Beyond T2 with three-electron density matrices: sulfine (H₂CSO) with C–S at 3.2 Å, (6e, 6o)

The model geometry is planar Cs, with these bond lengths in Å: C–S 1.62; S–O 1.49; C–H1 1.09; C–H2 1.09. Angles: O–S–C 115°, H1–C–S 117°, H2–C–S 123°. Dihedral: H1–C–S–O 180°. From there C–S is set to 3.2 Å, the pieces moving rigidly. H is the Coulomb Hamiltonian of 6 electrons in the 6 natural orbitals of a ¹A′ CASSCF/cc-pVDZ solution, with 13 inner orbitals (11 a′, 2 a″) kept full. This finite model is defined by its integrals in double precision, and its lower bounds say nothing about the continuum.

Orbitals (Cs labels; main atomic weights):
1 (a′): σ(C–H2); H2 1s 43%, C 2p 36%
2 (a′): σ(C–S); C 2p 39%, S 3p 34%
3 (a″): mixed π; C 2p 49%, S 3p 31%
4 (a″): π*(C–S, S–O); C 2p 50%, S 3p 30%
5 (a′): σ*(C–S); C 2p 37%, S 3p 36%
6 (a′): σ*(C–H2); H2 1s 54%, C 2p 29%

The determinant Φ with occupations |222000⟩ lies at −510.9622 hartree. E is H's lowest singlet eigenvalue, in millihartree (mEh) from there, and −E will be called the correlation energy. How much of the gap that the two-electron conditions leave do the four three-electron conditions close, and which of them matter?

Energy bounds are rounded outwards (lower ones down, upper ones up). The gaps and percentages that follow come from the printed numbers, except the last sentence's shares, which are rounded to add up to 100%.

⟨H⟩ is linear in the one- and two-electron density matrices (the moments), so its minimum under conditions that every state obeys is a lower bound, here certified in interval arithmetic. The minimizing moments are called the optimum. With annihilators a, occupations n = a†a and their total N, ⟨B†B⟩ ≥ 0 for any linear combination B of monomials aa (D), a†a† (Q) or a†a (G). For aaa (T1) or a†aa (T2), the three-electron terms cancel in ⟨B†B + BB†⟩ ≥ 0. The moments are spin-invariant, and obey the sum rules ⟨X(N − 6)⟩ = ⟨XS_z⟩ = 0 for X = 1 or a†a.

Full CI (95 ¹A′ functions) gives a state Ψ with the leading weights |222000⟩ 0.311, |220200⟩ 0.240, |211110⟩ 0.199, |202020⟩ 0.126, |200220⟩ 0.112, |022002⟩ 0.0023. With such a weight, Φ may lie well above the Hartree–Fock determinant, which would make relative gaps look smaller. Ψ proves E ≤ −312.2554 and is numerically exact, so a lower bound's gap to that is its own slack. With two-electron moments alone:
conditions | E ≥ | gap | gap over −E | seconds
DQG | −317.35 | 5.0946 | 1.6% | 0.07
DQG+T1 | −313.061 | 0.8056 | 0.26% | 0.1
DQG+T1+T2 | −312.3997 | 0.1443 | 0.046% | 0.5

T1 and T2 each ask only that a sum of two squares be positive. With three-electron moments as further unknowns, each square can be held positive alone: ⟨B†B⟩ ≥ 0 for B of type aaa (D3) and a†a†a† (Q3), which add up to T1, and a†aa (E3) and a†a†a (F3), which add up to T2. The sum rules, now also with X = a†a†aa, tie the 20 electron triples to the 15 pairs. The unknowns grow from 204 to 1,579, and the new conditions are matrices of these sizes, by spatial symmetry.
operators | a′ | a″
D3, Q3, spin 1/2 | 36 | 34
D3, Q3, spin 3/2 | 8 | 12
E3, F3, spin 1/2 | 112 | 104
E3, F3, spin 3/2 | 44 | 46

Each line below adds some of them to DQG+T1+T2. An eigenvalue is the least value of a condition's mean square over B with coefficients of norm 1, and the last column has those below −10⁻⁵ of the conditions left out, at the optimum found. That optimum is uncertified. Its three-electron moments do not enter ⟨H⟩ and need not be unique, so one violated inequality can sometimes be mended at no cost, even where the whole condition cannot.
added | E ≥ | gap over −E | share of the DQG+T1+T2 gap closed | seconds | eigenvalues
D3 and Q3 | −312.3818 | 0.040% | 12% | 3.1 | E3 −0.0045, F3 −0.0042
E3 | −312.2749 | 0.0062% | 86% | 4.1 | D3 −0.00001, Q3 −0.00043, F3 −0.00046
F3 | −312.2718 | 0.0053% | 89% | 4.4 | D3 −0.00034, Q3 −0.00001, E3 −0.00037
E3 and F3 | −312.2617 | 0.0020% | 96% | 5.1 | –
all four | −312.2614 | 0.0019% | 96% | 5.1 | –

With D3 and Q3, the optimum violates E3, for example on orbitals 2 [σ(C–S)], 4 [π*(C–S, S–O)] and 5 [σ*(C–S)]. Take B₁ = a†₅↓a₄↑a₂↑ and B₂ = a†₂↓a₅↑a₄↑.
rounded mean of | Ψ | optimum
B₁†B₁ = n₂↑n₄↑(1−n₅↓) = n₂↑n₄↑ − n₂↑n₄↑n₅↓ | 0.2430 | 0.2420
B₂†B₂ = (1−n₂↓)n₄↑n₅↑ | 0.1131 | 0.1111
B₁†B₂ = n₄↑a†₂↑a†₂↓a₅↓a₅↑ | −0.1655 | −0.1646
In the last column the cross term's size exceeds the Cauchy–Schwarz limit √(0.2420×0.1111) = 0.1640. For B = 2B₁ + 3B₂, ⟨B†B⟩ = 4×0.2420 + 9×0.1111 − 12×0.1646 = −0.0073, against 0.0039 in Ψ. T2 lets this pass, because the optimum's ⟨BB†⟩ is about 0.95, which makes up for it. Imposing this 2×2 block alone gives E ≥ −312.3806, closing 0.9% of the gap of that rung.

The optima can be compared with Ψ. In this selection, n with no arrow counts both spins, and S is an orbital's spin.
rounded mean of | Ψ | all four | DQG+T1+T2 | DQG
n₁ | 1.980 | 1.980 | 1.980 | 1.976
n₂ | 1.316 | 1.317 | 1.319 | 1.376
n₃ | 1.086 | 1.086 | 1.094 | 1.103
n₄ | 0.914 | 0.914 | 0.906 | 0.893
n₅ | 0.684 | 0.684 | 0.682 | 0.628
n₆ | 0.020 | 0.020 | 0.020 | 0.023
a†₄↑a†₄↓a₃↓a₃↑ | −0.396 | −0.396 | −0.395 | −0.481
a†₅↑a†₅↓a₂↓a₂↑ | −0.366 | −0.366 | −0.366 | −0.448
a†₆↑a†₆↓a₁↓a₁↑ | −0.086 | −0.086 | −0.086 | −0.092
S₂·S₃ | −0.107 | −0.107 | −0.110 | −0.020
S₃·S₅ | −0.093 | −0.093 | −0.089 | −0.006

So −312.2614 ≤ E ≤ −312.2554. The three-electron conditions divide the gap by about 0.1443/0.0060 = 24, for 10 times the run time. What is left is the sum of the certificate's squares in Ψ. In the one found, before rounding, F3 holds 50%, E3 holds 47% and the others 3%.